Certified correlations of the spin-½ XY comb

Each cell n ∈ ℤ has spins aₙ and bₙ of length ½ (ħ = 1), and

H = Σₙ [−aˣₙaˣₙ₊₁ − 0.25 (aʸₙaʸₙ₊₁ + aʸₙbʸₙ) − aˣₙbˣₙ].

Bound the mean of O = aʸₙaʸₙ₊₁, averaged over n, in every ground state, and then other correlations.

Bounds are rounded outwards (lower ones down, upper ones up). Widths come from the printed bounds.

The spectrum of O runs from −0.25 to 0.25. A matrix-product state of bond dimension χ = 16 has energy at most U = −0.505899 per cell. A ground state of H is a trial state for H + tΣₙO, so if that operator's energy is at least L(t), then t⟨O⟩ ≥ L(t) − U.

For t = 0.25, that operator is the sum of the translates of

K = −0.9 aˣ₁aˣ₂ − 0.1 aˣ₂aˣ₃ − 0.5 aˣ₁bˣ₁ − 0.5 aˣ₂bˣ₂ − 0.1 aʸ₁bʸ₁ − 0.15 aʸ₂bʸ₂.

The sectors of K begin at −(22 + √337)/80 ≈ −0.5045 for even parity under Π(−1)^(s − m) and −(22 + √337)/80 ≈ −0.5045 for odd. So ⟨O⟩ ≥ (−0.505 + 0.505899)/0.25 ≥ 0.003.

For t = −0.25, take

K = −0.85 aˣ₁aˣ₂ − 0.15 aˣ₂aˣ₃ − 0.2 aʸ₁aʸ₂ − 0.3 aʸ₂aʸ₃ − 0.05 aˣ₁bˣ₁ − 0.95 aˣ₂bˣ₂ − 0.1 aʸ₁bʸ₁ − 0.15 aʸ₂bʸ₂.

The sectors of K begin at −0.5155 for even parity and −0.5155 for odd. So ⟨O⟩ ≤ (−0.516 + 0.505899)/(−0.25) ≤ 0.041.

Averaged over translations, any state's density matrix on the consecutive sites a₁, b₁, a₂, b₂, a₃, b₃, a₄, b₄ (written a₁…b₄) has equal marginals on its first and last six spins. Minimizing the energy over all such matrices, at round values of t picked with hindsight from the optimization below, gives:

t | L(t) | ⟨O⟩
−0.1 | −0.50792 | ≤ 0.0203
−0.05 | −0.50687 | ≤ 0.0195
−0.02 | −0.506320 | ≤ 0.0211
0.02 | −0.505680 | ≥ 0.0109
0.05 | −0.50527 | ≥ 0.0125
0.1 | −0.50472 | ≥ 0.0117

With t optimized for each side (in places only coarsely), and shown rounded, the interval closes as follows. Each row rests on separate certificates, which are not printed. Widths are fractions of the operator's spectral range.

best cluster tried of each length, by L(0) | L(0) | best t found (lower, upper) | ⟨O⟩ | width | time
a₁b₁a₂ | −0.5154 | 0.277, −0.319 | −0.007 to 0.124 | 26% | 0.03 s
a₁…b₂ | −0.5154 | 0.277, −0.319 | −0.007 to 0.124 | 26% | 0.03 s
a₁…a₃ | −0.50653 | 0.13, −0.12 | 0.007 to 0.028 | 4.2% | 0.05 s
a₁…b₃ | −0.50653 | 0.13, −0.12 | 0.007 to 0.028 | 4.2% | 0.09 s
a₁…a₄ | −0.505987 | 0.051, −0.0514 | 0.0126 to 0.0194 | 1.4% | 0.4 s
a₁…b₄ | −0.505987 | 0.051, −0.0513 | 0.0126 to 0.0194 | 1.4% | 5 s

Without any U, a₁…b₄ allows −0.25 to 0.25; with U = −0.49999 (χ = 1), −0.012 to 0.045.

The same method bounds other means. The last two columns, from the density matrix that gives L(0) and from the trial state, are uncertified.

operator | spectral range | proved on a₁…b₄ | width | at L(0) | trial state
aˣₙaˣₙ₊₁ | 0.5 | 0.2433 to 0.2461 | 0.56% | 0.2448 | 0.2450
aʸₙaʸₙ₊₁ | 0.5 | 0.0126 to 0.0194 | 1.4% | 0.0160 | 0.0158
aˣₙbˣₙ | 0.5 | 0.24848 to 0.24937 | 0.18% | 0.24897 | 0.24899
aʸₙbʸₙ | 0.5 | 0.027 to 0.039 | 2.4% | 0.033 | 0.032
aᶻₙbᶻₙ | 0.5 | −0.0378 to −0.0277 | 2.0% | −0.0327 | −0.0315
bᶻₙaᶻₙ₊₁ | 0.5 | −0.0038 to 0.0028 | 1.3% | −0.0005 | −0.0005
bʸₙaʸₙ₊₁ | 0.5 | −0.0007 to 0.0061 | 1.4% | 0.0027 | 0.0025
aᶻₙaᶻₙ₊₁ | 0.5 | −0.0188 to −0.0121 | 1.3% | −0.0154 | −0.0154
bˣₙbˣₙ₊₁ | 0.5 | 0.2444 to 0.2470 | 0.52% | 0.2458 | 0.2460

The signs of ⟨bᶻₙaᶻₙ₊₁⟩ and ⟨bʸₙaʸₙ₊₁⟩ stay open.